Moment hierarchy for the mixed-spin (1, 5/2) Heisenberg model on a bond-depleted square lattice, J = (1, 1, 1)

Spins 1 (A and B sites) and 5/2 (C sites) sit on an infinite square lattice with 3/8 of its bonds removed. Its 2D cell has four sites (A, B1, B2, C), and A(1,0) is A shifted by (1,0) cells. Each cell's five bonds form three symmetry classes:
class 1, J₁ = 1: A–A(1,0) (making chains)
class 2, J₂ = 1: A–B1, A–B2 (making three-site paths)
class 3, J₃ = 1: B1–C, B2–C(0,−1) (making three-site paths)
H = Σ J Sᵢ·Sⱼ counts each bond once, with ħ = 1. Bound the ground-state energy per site, e.

Bounds and proved ranges are rounded outwards (lower ends down, upper ends up). Gaps and percentages come from the printed numbers.

Let c₁, c₂, c₃ be the means of ⟨S·S⟩ over each class. Then e = 0.25 c₁ + 0.5 c₂ + 0.5 c₃. Squares give a first bound. Their four-spin terms cancel by S×S = iS, and an unbonded pair is given its extreme S·S.
Let S be A's spin, and L₁ the sum over A(1,0), A(−1,0) and L₂ the sum over B1, B2. For U = −4.09 S − L₁ − 0.61 L₂ + iS×(L₁ + 0.61 L₂) and V = 4.09 + S·(L₁ + 0.61 L₂),
  0 ≤ U†·U + V² = 50.1843 + 21.54 S·L₁ + 13.8531 S·L₂ + 3L₁² + 3.66 L₁·L₂ + 1.1163 L₂².
On average S·L₁ = 2c₁, S·L₂ = 2c₂, L₁² ≤ 6, L₁·L₂ ≤ 4 and L₂² ≤ 6, so 43.08 c₁ + 27.7062 c₂ ≥ −89.5221.
Let S be B1's spin, and L₂ the spin of A and L₃ the spin of C. For U = −4.08 S − 0.65 L₂ − L₃ + iS×(0.65 L₂ + L₃) and V = 4.08 + S·(0.65 L₂ + L₃),
  0 ≤ U†·U + V² = 49.9392 + 14.6445 S·L₂ + 21.48 S·L₃ + 1.2675 L₂² + 3.9 L₂·L₃ + 3L₃².
On average S·L₂ = c₂, S·L₃ = c₃, L₂² = 2, L₂·L₃ ≤ 2.5 and L₃² = 8.75, so 14.6445 c₂ + 21.48 c₃ ≥ −88.4742.
Multiplying by 0.005803 and 0.02316 and adding gives e ≥ −2.56856 + R, with the remainder R = 0.000007 c₁ + 0.00006 c₂ + 0.00253 c₃ (rounded away from zero). Since c₁ ≥ −2, c₂ ≥ −2 and c₃ ≥ −7/2, R ≥ −0.00899. So e ≥ −2.5776.

Any state bounds e from above. These repeat a unit along the given cell vectors, perhaps with commuting or disjoint gates on top, so that interval arithmetic can evaluate them on the infinite lattice.
optimized unit | repeated by | e ≤
eight unentangled spins | (2,0) (0,1) | −2 + 10⁻⁶
eight spins with 10 commuting gates exp(−iθSᶻSᶻ), one a bond, in local axes | (2,0) (0,1) | −2.3516
two 8-site clusters | (4,0) (2,−1) | −2.3819
two 8-site clusters joined by three 3-site gates | (4,0) (2,−1) | −2.4342

The matrix ⟨P†Q⟩ over any list of operators is positive semidefinite in every state. A ground state averaged over symmetries keeps its energy, so entries can be equated under translations and 4 point operations, and many vanish or coincide by spin symmetries and time reversal. Optimizing over the remaining entries, or moments, is a semidefinite program, whose dual certificate is verified in interval arithmetic. Lists are centred on A, B1 and C, with 1 included, and reach is the sum of an operator's sites' distances from the centre, in bonds. For example, with A, A(1,0), B1 as sites 0 to 2, the matrix's real part, summed over components, includes
P \ Q | S₀ | S₁ | S₂ | iS₀×S₁ | iS₀×S₂
S₀ | 2 | c₁ | c₂ | −c₁ | −c₂
S₁ | c₁ | 2 | ⟨S₁·S₂⟩ | c₁ | 0
S₂ | c₂ | ⟨S₁·S₂⟩ | 2 | 0 | c₂
iS₀×S₁ | −c₁ | c₁ | 0 | 4 − c₁ − ⟨(S₀·S₁)²⟩ | 2⟨S₁·S₂⟩ − Re⟨(S₀·S₁)(S₀·S₂)⟩
iS₀×S₂ | −c₂ | 0 | c₂ | 2⟨S₁·S₂⟩ − Re⟨(S₀·S₁)(S₀·S₂)⟩ | 4 − c₂ − ⟨(S₀·S₂)²⟩

rung | operators added (how many at each centre) | moments | e ≥ | relative gap to −2.4342 | uncertified c₁, c₂, c₃ | seconds
1 | Sᵢ to reach 1 (5+3+3) | 8 | −3.5917 | 48% | −2.00, −2.00, −4.18 | <0.1
2 | Sᵢ to reach 5 (61+49+45) | 155 | −3.5917 | 48% | −2.00, −2.00, −4.18 | <0.1
3 | Sᵢ·Sⱼ on bonds to reach 5 (24+14+10) | 219 | −3.5917 | 48% | −2.00, −2.00, −4.18 | 0.1
4 | Sᵢ×Sⱼ on bonds to reach 7 (40+28+24) | 439 | −2.5135 | 3.3% | −1.18, −1.09, −3.34 | 0.4
5 | rank-2 SᵢSⱼ on bonds to reach 5 (24+14+10) | 439 | −2.5135 | 3.3% | −1.18, −1.09, −3.34 | 0.4
6 | products of spins two steps apart to reach 2 (42+15+9) | 773 | −2.4888 | 2.2% | −1.19, −1.07, −3.31 | 0.9
7 | three-spin products to reach 3 (56+20+12) | 1318 | −2.4797 | 1.9% | −1.18, −1.06, −3.31 | 2
8 | Sᵢ to reach 8 (145+133+129); Sᵢ·Sⱼ on bonds to reach 9 (64+50+46); Sᵢ×Sⱼ on bonds to reach 11 (92+78+72); rank-2 SᵢSⱼ on bonds to reach 9 (64+50+46); products of spins two steps apart to reach 6 (162+108+87); three-spin products to reach 5 (80+32+12) | 4433 | −2.4735 | 1.6% | −1.17, −1.06, −3.31 | 50
Rank 2 is the symmetric traceless part of the tensor product, and pairs two steps apart get all three products. Three-spin products live on connected triples, as Sᵢ(Sⱼ·Sₖ) and Sᵢ·(Sⱼ×Sₖ). The levels of a bond require c₃ ≥ −3.5, but rungs 1, 2 and 3 have −4.18, −4.18 and −4.18. Rung 4 has −3.34.

Starting from rung 7's −2.4797, each group of operators is either dropped or extended by one shell, and the extensions' gains were used to choose rung 8:
operators | e ≥ if dropped | next reach (how many) | moments | e ≥ if extended
Sᵢ | −2.5255 | 6 (85+73+69) | 1576 | −2.4790
Sᵢ·Sⱼ on bonds | −2.4843 | 7 (40+28+24) | 1422 | −2.4797
Sᵢ×Sⱼ on bonds | −2.5429 | 9 (64+50+46) | 1590 | −2.4787
rank-2 SᵢSⱼ on bonds | −2.4797 | 7 (40+28+24) | 1422 | −2.4797
products of spins two steps apart | −2.4853 | 4 (96+48+27) | 1703 | −2.4776
three-spin products | −2.4888 | 5 (80+32+12) | 1589 | −2.4792
Dropping Sᵢ×Sⱼ on bonds costs most, 0.0632 or 139% of that rung's gap. Of the extensions that were run, that of products of spins two steps apart gains most, 0.0021 or 4.6% of that rung's gap.

Rung 8 raises the −2.5776 worked out above to −2.4735, with a separate certificate that isn't printed. So −2.4735 ≤ e ≤ −2.4342, which is 0.4342 to 0.4735 below the unentangled state's −2. Quantum Monte Carlo on 960 sites at temperature 1/20 gives an uncertified −2.4524 ± 0.0004, 54% of the way from the lower bound to the upper. Minimizing and maximizing a mean under rung 7 and e ≤ −2.4342 bounds it too.
symmetry-averaged mean | rung 8, uncertified | best trial state | proved range
c₁ | −1.173 | −1.073 | −1.347 to −0.891
c₂ | −1.055 | −1.047 | −1.278 to −0.765
c₃ | −3.305 | −3.285 | −3.445 to −3.084
S·S on A–B1(1,0) (2 steps) | 0.747 | not run | 0.472 to 0.907
S·S on A–C (2 steps) | 2.146 | not run | 1.641 to 2.412
S·S on A–C(1,0) (3 steps) | −2.015 | not run | −2.466 to −1.133
S·S on A–B1(2,0) (3 steps) | −0.672 | not run | not run
S·S on A–C(2,0) (4 steps) | 1.887 | not run | not run

At other values of J₃, rung 7 and a state with commuting gates, its repeating unit and angles chosen afresh for each row, give these bounds, beside the rung's uncertified means:
J₃ | e ≥ | e ≤ | relative gap | c₁ | c₂ | c₃ | S·S on A–B1(1,0)
0.25 | −1.2790 | −1.2319 | 3.8% | −1.06 | −1.28 | −3.01 | 0.83
0.5 | −1.6668 | −1.5979 | 4.3% | −1.11 | −1.19 | −3.17 | 0.80
0.75 | −2.0691 | −1.9727 | 4.9% | −1.15 | −1.12 | −3.26 | 0.78
1.25 | −2.8958 | −2.7330 | 6.0% | −1.21 | −1.01 | −3.35 | 0.74
1.5 | −3.3158 | −3.1159 | 6.4% | −1.23 | −0.96 | −3.37 | 0.72
2 | −4.1637 | −3.8848 | 7.2% | −1.26 | −0.88 | −3.41 | 0.69